Testing six moments of three qubits

X, Y, Z are Pauli matrices. Does any state have these means?
  (a) ⟨Z₃⟩ = −0.6, ⟨X₂X₃⟩ = −0.1, ⟨X₂Z₃⟩ = 0.2, ⟨Z₁Z₂⟩ = −0.2, ⟨Z₁Y₂Y₃⟩ = 0, ⟨Z₁Z₂X₃⟩ = 0.8
  (b) ⟨Z₃⟩ = −0.6, ⟨X₂X₃⟩ = 0.1, ⟨X₂Z₃⟩ = −0.6, ⟨Z₁Z₂⟩ = 0.9, ⟨Z₁Y₂Y₃⟩ = 0.2, ⟨Z₁Z₂X₃⟩ = −0.4
  (c) ⟨Z₃⟩ = −0.6, ⟨X₂X₃⟩ = −0.4, ⟨X₂Z₃⟩ = 0.1, ⟨Z₁Z₂⟩ = 0.3, ⟨Z₁Y₂Y₃⟩ = 0.6, ⟨Z₁Z₂X₃⟩ = 0.4
  (d) ⟨Z₃⟩ = 0, ⟨X₂X₃⟩ = −0.8, ⟨X₂Z₃⟩ = 0, ⟨Z₁Z₂⟩ = −0.2, ⟨Z₁Y₂Y₃⟩ = −0.8, ⟨Z₁Z₂X₃⟩ = 0.2

(a) For A = x₁·Z₁X₂ + x₂·iY₂ + x₃·Z₁X₃ + x₄·Z₂Z₃ + x₅·iZ₁Y₃ with real x, every state has ⟨A†A⟩ = xᵀMx ≥ 0. Here Mᵢⱼ is the real part of ⟨Oᵢ†Oⱼ⟩, for the operators O in A:
  M₁₁ = 1; M₁₂ = −⟨Z₁Z₂⟩; M₁₃ = ⟨X₂X₃⟩; M₁₄ = 0; M₁₅ = 0
  M₂₂ = 1; M₂₃ = 0; M₂₄ = ⟨X₂Z₃⟩; M₂₅ = ⟨Z₁Y₂Y₃⟩
  M₃₃ = 1; M₃₄ = 0; M₃₅ = −⟨Z₃⟩
  M₄₄ = 1; M₄₅ = ⟨Z₁Z₂X₃⟩
  M₅₅ = 1
With the given numbers, M = [[1, 0.2, −0.1, 0, 0], [0.2, 1, 0, 0.2, 0], [−0.1, 0, 1, 0, 0.6], [0, 0.2, 0, 1, 0.8], [0, 0, 0.6, 0.8, 1]]. No principal 2 × 2 minor is negative. Completing squares,
  10xᵀMx = (2/5)(x₁ + 5x₂ + x₄)² + (2/5)(3x₃ + 4x₄ + 5x₅)² + (1/20)(−x₁ − 12x₃ + 8x₄)² + (1/3820)(191x₁ − 32x₃)² − (204/191)x₃².

The squared forms are independent, so a negative coefficient makes xᵀMx negative for some x, and no state has these means. For example, A = iY₂ − 3Z₁X₃ − 4Z₂Z₃ + 5iZ₁Y₃ demands 51 − 8⟨X₂Z₃⟩ + 10⟨Z₁Y₂Y₃⟩ + 30⟨Z₃⟩ − 40⟨Z₁Z₂X₃⟩ ≥ 0, but 51 − 8·0.2 + 30·(−0.6) − 40·0.8 = −0.6.

(b) With the given numbers, M = [[1, −0.9, 0.1, 0, 0], [−0.9, 1, 0, −0.6, 0.2], [0.1, 0, 1, 0, 0.6], [0, −0.6, 0, 1, −0.4], [0, 0.2, 0.6, −0.4, 1]]. Completing squares,
  10xᵀMx = (2/5)(−3x₂ + 5x₄ − 2x₅)² + (1/10)(10x₁ − 9x₂ + x₃)² + (2/105)(−x₂ + 15x₃ + 21x₅)² + (1/27510)(83x₂ + 393x₃)² − (258/131)x₂².

No state has these means: A = 2Z₁X₂ + 2iY₂ + Z₂Z₃ demands 9 − 8⟨Z₁Z₂⟩ + 4⟨X₂Z₃⟩ ≥ 0, but 9 − 8·0.9 + 4·(−0.6) = −0.6.

(c) With the given numbers, M = [[1, −0.3, −0.4, 0, 0], [−0.3, 1, 0, 0.1, 0.6], [−0.4, 0, 1, 0, 0.6], [0, 0.1, 0, 1, 0.4], [0, 0.6, 0.6, 0.4, 1]]. Completing squares,
  10xᵀMx = (2/5)(−2x₁ + 5x₃ + 3x₅)² + (1/10)(x₂ + 10x₄ + 4x₅)² + (2/15)(3x₁ + 7x₂ + 6x₅)² + (1/180)(36x₁ − 29x₂)² − (47/36)x₂².

No state has these means: A = 2Z₁X₂ + 3iY₂ + 3Z₁X₃ + Z₂Z₃ − 4iZ₁Y₃ demands 39 − 12⟨Z₁Z₂⟩ + 12⟨X₂X₃⟩ + 6⟨X₂Z₃⟩ − 24⟨Z₁Y₂Y₃⟩ + 24⟨Z₃⟩ − 8⟨Z₁Z₂X₃⟩ ≥ 0, but 39 − 12·0.3 + 12·(−0.4) + 6·0.1 − 24·0.6 + 24·(−0.6) − 8·0.4 = −0.8.

(d) With the given numbers, M = [[1, 0.2, −0.8, 0, 0], [0.2, 1, 0, 0, −0.8], [−0.8, 0, 1, 0, 0], [0, 0, 0, 1, 0.2], [0, −0.8, 0, 0.2, 1]]. Completing squares,
  5xᵀMx = (1/5)(−4x₁ + 5x₃)² + (1/5)(5x₄ + x₅)² + (2/15)(−5x₂ + 6x₅)² + (1/15)(3x₁ + 5x₂)² + (6/5)x₁².

No square has a negative coefficient, which proves nothing by itself. But the means are those of |↑↓↑⟩ − |↑↓↓⟩ − 2|↓↑↑⟩ + 2|↓↓↓⟩ (with Z = 1 on ↑), of squared norm 10.